Three different atoms in a one-dimensional trap

Atoms A, B and C of masses 1, 6 and 4 move on a continuous line, each in a harmonic trap with ħ = ω = 1. Pairs repel by gδ(x − x′), with g(AB) = 5, g(AC) = 5 and g(BC) = 0.5. E is the lowest level of even parity of the internal motion, without the centre of mass's ½.

Bounds are rounded outwards (lower ones down, upper ones up). Gaps come from the printed numbers.

In mass-scaled coordinates this is a plane oscillator, where a pair of reduced mass μ makes a δ line of strength γ = g√μ: 5√(6/7) = 4.6291 for AB, 5√(4/5) = 4.4721 for AC and 0.5√(12/5) = 0.77460 for BC. Each ordering fills a wedge of angle φ, with cos²φ = (6/7) × (4/5)/1² = 24/35 (34.10°) for BAC, cos²φ = (6/7) × (12/5)/6² = 2/35 (76.17°) for ABC and cos²φ = (4/5) × (12/5)/4² = 3/25 (69.73°) for ACB. Free levels are 1, 3, 3, 3, 5, 5, 5, 5, …, and hard cores on all three pairs give 1 + 180°/76.17° in ABC, so 1 ≤ E ≤ 3.364.

In the free state with (0, 0) quanta along and across AB, √π V = 4.6291 + 4.4721 + 0.77460 ≈ 9.876, so first order estimates 1 + 9.876/√π = 6.572, beyond even the hard-core value.

Weinstein weakens each line by letting it act on only n Hermite modes. With G their free resolvent, each negative eigenvalue of 1/γ + G(ε) is a level lifted above ε. Take ε = 2.21 and the mode exp(−x²/2), which leaves 1.71 for the motion across. On one line G = Γ(−0.605)/2Γ(−0.105) = 0.1818. Between lines √π G = Σⱼ C(2j, j) 4⁻ʲ cos²ʲφ/(2j + 1 − ε):
AB and AC: −1/1.21 + (12/35)/0.79 + (216/1225)/2.79 + (864/8575)/4.79 + 0.0605/6.79 + …, so the whole series gives G = −0.1637
AB and BC: −1/1.21 + (1/35)/0.79 + (3/2450)/2.79 + (1/17150)/4.79 + 2.92×10⁻⁶/6.79 + …, so G = −0.4456
AC and BC: −1/1.21 + (3/50)/0.79 + (27/5000)/2.79 + 0.000540/4.79 + 5.67×10⁻⁵/6.79 + …, so G = −0.4223.
On AB, AC and BC, 1/γ + G = [[0.2160 + 0.1818, −0.1637, −0.4456], [−0.1637, 0.2236 + 0.1818, −0.4223], [−0.4456, −0.4223, 1.2910 + 0.1818]], with eigenvalues −0.015, 0.565 and 1.73. Of one free level under 2.21, none can stay, so E ≥ 2.21. At 2.26, [[0.443, −0.128, −0.426], [−0.128, 0.450, −0.401], [−0.426, −0.401, 1.518]] lifts zero of one, too few.

Rayleigh–Ritz with polynomials in each wedge's polar coordinates gives upper bounds. Gaps are relative to the shift from 1, about 1.46.
n | trial functions | lower | upper | gap | time
1 | 7 | 2.21 | 2.52 | 21% | 0.14 s
2 | 19 | 2.435 | 2.461 | 1.8% | 0.15 s
4 | 61 | 2.4548 | 2.4592 | 0.30% | 0.17 s
8 | 127 | 2.4580 | 2.4592 | 0.082% | 0.26 s
16 | 271 | 2.45877 | 2.45911 | 0.023% | 0.54 s
32 | 433 | 2.45900 | 2.45911 | 0.0075% | 1.6 s
So 2.45900 ≤ E ≤ 2.45911. Eight modes give 2.063 without AB (whose trial ⟨V⟩ is 0.081), 2.089 without AC (whose trial ⟨V⟩ is 0.074) and 2.086 without BC (whose trial ⟨V⟩ is 0.279).

The same methods enclose the other low levels of this symmetry.
level | free | bounds (lower at n = 8) | all cores hard
second | 3 | [3.350128, 3.350139] | 1 + 180°/69.73° ≈ 3.581 in ACB
third | 3 | [4.3615, 4.3647] | 3 + 180°/76.17° ≈ 5.363 in ABC
fourth | 3 | [4.656977, 4.656986] | 3 + 180°/69.73° ≈ 5.581 in ACB
fifth | 5 | [5.330311, 5.330351] | 1 + 360°/76.17° ≈ 5.726 in ABC
sixth | 5 | [5.585317, 5.585334] | 1 + 360°/69.73° ≈ 6.163 in ACB

Scaling all couplings:
g(AB), g(AC), g(BC) | lower at n = 16 | upper
0.5, 0.5, 0.05 | 1.446558 | 1.446580
2.5, 2.5, 0.25 | 2.15400 | 2.15425
10, 10, 1 | 2.75549 | 2.75582
50, 50, 5 | 3.23025 | 3.23037